Magnetization steps of spins 1/2 on a sawtooth ring of 9 triangles

All 18 sites have spin s = 1/2. H = Σ J Sᵢ·Sⱼ over 27 bonds:
J = 2 on 1–3, 1–17, 3–5, 5–7, 7–9, 9–11, 11–13, 13–15, 15–17
J = 1 on the path 1–2–…–18, 1–18
Bound the lowest energy E(S) of each total spin. With M the total Sᶻ, which M are provably the ground state's in H − hM?

Bounds on E(S) are rounded outwards (lower ones down, upper ones up), and the largest ε is rounded up. Gaps, steps and percentages come from the printed numbers.

The polarized state has E(9) = 18×0.25 + 9×0.5 = 9. A magnon Σ uᵢS⁻ᵢ lowers this by ε if εuᵢ = Σⱼ J sⱼ(uᵢ − uⱼ). Here Σⱼ J sⱼ is 3 on {1,3,5,7,9,11,13,15,17} and 1 on {2,4,6,8,10,12,14,16,18}, which leads to ε(ε − 2)(ε² − 5ε + 15/4)²(ε⁶ − 12ε⁵ + (105/2)ε⁴ − (211/2)ε³ + (1605/16)ε² − (675/16)ε + 375/64)² = 0. The largest ε is just under 4.8872 (2-fold). Magnons are bosons whose hard cores and SᶻSᶻ repulsion (J > 0) only raise the energy, so E(9 − k) ≥ 9 − 4.8872k, and ε is the saturation field.

For S = 5, split H − 3M into solvable pieces and their symmetry images, whose minima add up to a lower bound. S(A) sums the spins on the sites A, and a ⊗ b → c gives the sizes of two spins and of their sum. M′ is a piece's own M:
  0.5 S₁·S(3,17) is least at 1/2 ⊗ 1 → 1/2: 0.5×(−1) = −0.5 [9 images]
  0.5 S(1,2,3)² − 1.5M′ is least at spin 1/2: 0.5×0.75 − 1.5×(1/2) = −0.375 [9 images]
Bonds in several pieces get their full J: 1 + 2×0.5 = 2 on 1–3 (and bonds equivalent by symmetry). The pieces' fields total 2×1.5 = 3 on 1, 3, 5, 7, 9, 11, 13, 15, 17; 1.5 on 2, 4, 6, 8, 10, 12, 14, 16, 18. The field missing on single spins costs at most 9×1.5×(1/2) = 6.75. Subtract the squares' s(s+1) terms, 10.125. The sum is −9×0.5 − 9×0.375 − 6.75 − 10.125 = −24.75, so at M = S, E(S) ≥ −24.75 + 3S.

A moment bound minimizes ⟨H⟩ requiring only ⟨O†O⟩ ≥ 0 for spin polynomials O of a given degree (at degree 3, scalars and vectors on connected sites), and that S² acts as S(S+1) in the moments used. From degree 2 it also uses two facts about a sector's lowest state: ⟨[H, Sᵢ·Sⱼ×Sₖ]⟩ = 0, and ⟨[O, [H, O]]⟩ ≥ 0 for O = Σ c Sᵢ·Sⱼ. At S = 5 the sizes are 13 (<0.1 s), 569 (2 s) and 1150 (3 s) moments. Certified bounds on E(S), with the pieces retuned for each S:
S | multiplets | magnons ≥ | pieces ≥ | degree 1 ≥ | degree 2 ≥ | degree 3 ≥ | trial ≤
8 | 17 | 4.112 | 4.000 | −11.442 | 4.093 | 4.112 | 4.113
7 | 135 | −0.775 | −1.000 | −13.407 | −0.800 | −0.645 | −0.503
6 | 663 | −5.662 | −6.000 | −14.570 | −4.924 | −4.671 | −4.470
5 | 2244 | −10.549 | −9.750 | −15.068 | −7.588 | −7.460 | −7.333
4 | 5508 | −15.436 | −11.250 | −15.186 | −8.961 | −8.778 | −8.604
3 | 9996 | −20.324 | −11.250 | −15.188 | −9.320 | −9.036 | −8.828
2 | 13,260 | −25.211 | −11.250 | −15.188 | −9.389 | −9.080 | −8.849
1 | 11,934 | −30.098 | −11.250 | −15.188 | −9.405 | −9.094 | −8.872
0 | 4862 | −34.985 | −11.250 | −15.188 | −9.403 | −9.097 | −8.888

Relative to the spectrum's width, about 9 + 8.888 = 17.888, the worst gaps to the trial energies are 146% for magnons (at S = 0), 15% for pieces (at S = 4), 87% for degree 1 (at S = 8), 3.0% for degree 2 (at S = 2) and 1.3% for degree 3 (at S = 2).

M = S is lowest wherever its trial energy − hS is below the lower bound − hS′ of every other spin S′. That proves these steps below saturation:
  M = 4 between h = −8.604 + 9.036 = 0.432 and −7.46 + 8.604 = 1.144
  M = 5 between h = −7.333 + 8.778 = 1.445 and −4.671 + 7.333 = 2.662
  M = 6 between h = −4.47 + 7.46 = 2.99 and −0.645 + 4.47 = 3.825
  M = 7 between h = −0.503 + 4.671 = 4.168 and 4.112 + 0.503 = 4.615
  M = 8 between h = 4.113 + 0.645 = 4.758 and 9 − 4.113 = 4.887
The widest of these, at 5/9 of the full M, spans 25% of the saturation field. The table leaves M = 0, 1, 2 and 3 undecided.